10 to 32 fermions held together by a Coulomb-plus-linear potential

N identical fermions move in the three-dimensional continuum at zero total momentum, with H = Σpᵢ²/2m + Σv(rᵢⱼ) over all pairs and v(r) = r − 0.5/r. Units are ħ = m = 1. They have two spin states. Bound the bottom E of the spectrum when these hold 5 + 5, 9 + 2 or 20 + 12 particles.

Bounds are rounded outwards (lower ones down, upper ones up), with each boson energy in the summary rounded up. Gaps come from the printed numbers.

Pairs. At zero total momentum H is the sum over pairs of ap² + v with a = 2/N (Hall–Post), so an even pair is above that operator's lowest even level, and an odd pair above its lowest odd one. Even pairs outnumber odd ones by at most Σ(column − row) over the Young diagram whose columns are the spin populations.
Stars. H is also half the sum, over each choice of a central particle, of the others moving independently around it in ap² + v with a = 1/(N − 1) (Lévy-Leblond). They must fill its levels by Pauli's rule. Let Fₙ be the sum of the lowest n states; labels such as 1p count the levels within a partial wave. A spin state with n particles then contributes [(N − n)Fₙ + nFₙ₋₁]/2.
Upper bounds come from determinants of oscillator orbitals, the lowest being exp(−r²/2s), filled in the order x, y, z, xx, xy, xz, yy, …. With Q quanta, their internal kinetic energy is (Q + (3/2)(N − 1))/2s, and their potential energy is a sum of Talmi integrals Iₖ, the means of v in the densities r²ᵏ exp(−r²/2s). As v is concave in r², any tangent α + λr² lies above it, and that solvable problem bounds E from the same side (envelope theory).

N = 5 + 5. At a = 1/5 the even and odd levels are at least 0.514 and 1.497. The diagram gives −15, so at least 30 of the 45 pairs are odd, and E ≥ 15 × 0.514 + 30 × 1.497 ≥ 52.62. At a = 1/9 the lowest states are at or above −0.016 (1s), 1.027 (1p ×3) and 1.291 (2s), so E ≥ 5 F₅ + 5 F₄ = 5 × 4.356 + 5 × 3.065 ≥ 37.10. The determinant has Q = 10 and ⟨H⟩ = 11.75/s + (689/64)I₀ + (429/16)I₁ + (23/32)I₂ + (81/16)I₃ + (105/64)I₄. At s = 0.308, I₀, I₁, … ≈ 0.1668, 0.7016, 1.034, 1.291, 1.507, so ⟨H⟩ ≈ 38.15 + 30.36 and E ≤ 68.51. The tangent at r = 1.28 has α ≈ 0.05406 and λ ≈ 0.5098, so E ≤ 45α + 23.5√(20λ) ≤ 77.48.

N = 9 + 2. At a = 2/11 the even and odd levels are at least 0.432 and 1.419. The diagram gives −35, so at least 45 of the 55 pairs are odd, and E ≥ 10 × 0.432 + 45 × 1.419 ≥ 68.17. At a = 1/10 the lowest states are at or above −0.121 (1s), 0.945 (1p ×3), 1.195 (2s) and 1.528 (1d ×5), so E ≥ F₉ + 4.5 F₈ + 4.5 F₂ + F₁ = 1 × 10.021 + 4.5 × 8.493 + 4.5 × 0.824 + 1 × (−0.121) ≥ 51.82. The determinant has Q = 14 and ⟨H⟩ = 14.5/s + (29/4)I₀ + (159/4)I₁ − (53/4)I₂ + (85/4)I₃. At s = 0.305, I₀, I₁, … ≈ 0.15892, 0.69348, 1.0248, 1.2813, so ⟨H⟩ ≈ 47.54 + 42.37 and E ≤ 89.91. The tangent at r = 1.34 has α ≈ 0.1103 and λ ≈ 0.4770, so E ≤ 55α + 29√(22λ) ≤ 100.02.

N = 20 + 12. At a = 1/16 the even and odd levels are at least −0.6572 and 0.5836. The diagram gives −244, so at least 370 of the 496 pairs are odd, and E ≥ 126 × (−0.6572) + 370 × 0.5836 ≥ 133.1. At a = 1/31 the lowest states are at or above −1.7497 (1s), 0.0432 (1p ×3), 0.1570 (2s), 0.6558 (1d ×5), 0.8122 (2p ×3), 0.9191 (3s) and 1.0608 (1f ×7), so E ≥ 6 F₂₀ + 10 F₁₉ + 10 F₁₂ + 6 F₁₁ = 6 × 11.5364 + 10 × 10.4756 + 10 × 3.4403 + 6 × 2.6281 ≥ 224.1. The determinant has Q = 66 and ⟨H⟩ = 56.25/s + ⟨V⟩. At s = 0.143, ⟨H⟩ ≈ 393.4 + 158.0 and E ≤ 551.4. The tangent at r = 1.04 has α ≈ −0.2012 and λ ≈ 0.7030, so E ≤ 496α + 112.5√(64λ) ≤ 654.9.

Summary. The first bound puts every pair in the even level. The gap is between the best lower bound and the upper one, relative to the trial state's kinetic energy.
N | no Pauli rule | parity | stars | upper bound | gap
5 + 5 | 23.13 | 52.62 | 37.10 | 68.51 | 42% (parity)
9 + 2 | 23.76 | 68.17 | 51.82 | 89.91 | 46% (parity)
20 + 12 | −326.0 | 133.1 | 224.1 | 551.4 | 83% (stars)
Subtracting the energy of a Gaussian state of as many bosons proves that antisymmetry costs at least 52.62 − 25.64 = 26.98 for N = 10, 68.17 − 27.09 = 41.08 for N = 11 and 224.1 + 249.9 = 474.0 for N = 32.